How much charge puts ClLi¹⁹⁺'s 1sσ level at −200?

An electron in ℝ³ has H = −½Δ − λ(17/r_A + 3/r_B) in atomic units, with A and B fixed 0.1 apart. 1sσ is the lowest level with axial angular momentum 0. We enclose the coupling λ at which its energy is −200.

Bounds are rounded outwards (lower ones down, upper ones up), and the denominator ⟨P·WP⟩ is rounded down. Gaps come from the printed bounds.

Put ξ = (r_A+r_B)/0.1, η = (r_B−r_A)/0.1 and ψ = e^(−ξ)P(ξ,η). Times 2r_Ar_B, the equation becomes LP = λWP, with W = 2ξ + 1.4η ≥ 0.6 and
LP = −(ξ²−1)(P_ξξ − 2P_ξ) − 2ξ(P_ξ − P) − (1−η²)(P_ηη − P) + 2ηP_η.
L is symmetric for the weight e^(−2ξ), under which ξ and η are independent, with ⟨ξ⟩ = 3/2, ⟨ξ²⟩ = 5/2, ⟨η²⟩ = 1/3, ⟨η⁴⟩ = 1/5, ⟨η⁶⟩ = 1/7, ⟨η⁸⟩ = 1/9 and ⟨η¹⁰⟩ = 1/11.

λ is the lowest eigenvalue of this problem, and Temple's bound needs a floor ρ under the second. The values of 1/λ are the eigenvalues of the attraction relative to −½Δ + 200. For one charge Z they are (1/20)Z times 1 (once), 1/2, 1/3, …, from hydrogen's levels at m = 0. By Weyl's inequality, the sum's second is at most A's second plus B's first. So 1/λ₂ ≤ (17/20)(1/2) + (3/20)(1), and ρ = 40/23 will do. Adding the two top ones already gives λ ≥ 1.

L acts as
L(1) = 1 + 2ξ − η²,
L(η) = 3η + 2ξη − η³,
L(η²) = −2 + 7η² + 2ξη² − η⁴,
L(η³) = −6η + 13η³ + 2ξη³ − η⁵,
so P = 10 + 8η + 4η² + η³ has LP = 2 + 20ξ + 18η + 16ξη + 18η² + 8ξη² + 5η³ + 2ξη³ − 4η⁴ − η⁵ and WP = 20ξ + 14η + 16ξη + 11.2η² + 8ξη² + 5.6η³ + 2ξη³ + 1.4η⁴.
Then ⟨P·LP⟩/⟨P·WP⟩ ≈ 609.4698/563.4152, the mean, is between 1.08174 and 1.08175, so λ ≤ 1.08175. The residual f = LP − 1.08WP is
2 − 1.6ξ + 2.88η − 1.28ξη + 5.904η² − 0.64ξη² − 1.048η³ − 0.16ξη³ − 5.512η⁴ − η⁵.
Averaged over η, f² is about 9.7270 − 12.183ξ + 3.9563ξ², and its exact coefficients give ⟨f²⟩ ≤ 1.35. The variance is at most ⟨f²/W⟩/⟨P·WP⟩, and W ≥ 0.6 puts that under 1.35/(0.6×563.4152) ≤ 0.00400. Temple's bound, mean − variance/(ρ − mean), is λ ≥ 1.08174 − 0.00400/(40/23 − 1.08175) ≥ 1.0756.

Goerisch's device recovers what W ≥ 0.6 wastes: for any polynomial w, ⟨f²/W⟩ ≤ 2⟨fw⟩ − ⟨Ww²⟩ + ⟨(f−Ww)²⟩/0.6. From 2.25 at w = 0, the best w of degrees (0,1) in ξ and η gives 2.15 (λ ≥ 1.07593), (1,2) gives 0.985 (λ ≥ 1.07908), (1,4) gives 0.573 (λ ≥ 1.08019), (2,6) gives 0.417 (λ ≥ 1.08061) and (4,8) gives 0.379 (λ ≥ 1.08071).

At w = 0, dropping any term but the 10 from 10 + 8η + 4η² + η³ leaves [0.05, 1.21] without 8η, [0.78, 1.11] without 4η² and [1.051, 1.084] without η³.

Lehmann's method maximizes Temple's bound over all P of given degrees in ξ and η, still with ρ = 40/23. The small w has the same degrees as P, and the large w, which the gap refers to, one more in ξ and two more in η. Each row raises whichever degree turns out to help more.
degrees | λ ≥ (small w) | λ ≥ (large w) | λ ≤ | gap/λ | time
(0,0) | 0.151 | 0.909 | 1.223 | 29% | 1 ms
(0,1) | 0.939 | 1.049 | 1.098 | 4.5% | 2 ms
(0,2) | 1.0643 | 1.0768 | 1.0825 | 0.53% | 2 ms
(0,3) | 1.0768 | 1.0804 | 1.0817 | 0.12% | 4 ms
(1,3) | 1.08051 | 1.08109 | 1.08139 | 0.028% | 10 ms
(1,4) | 1.08099 | 1.08125 | 1.08137 | 0.011% | 20 ms
(2,4) | 1.081292 | 1.081333 | 1.081353 | 0.0018% | 30 ms
(3,4) | 1.0813321 | 1.0813451 | 1.0813521 | 0.00065% | 70 ms
(3,5) | 1.0813431 | 1.0813488 | 1.0813519 | 0.00029% | 90 ms

By scaling, charges 17 and 3 at the distance 0.1λ have the energy (−200)/λ². By the virial theorem, distance times energy falls as they part, so ClLi¹⁹⁺ at 0.1 has 1sσ above (−200)/1.081348 ≥ −185.0.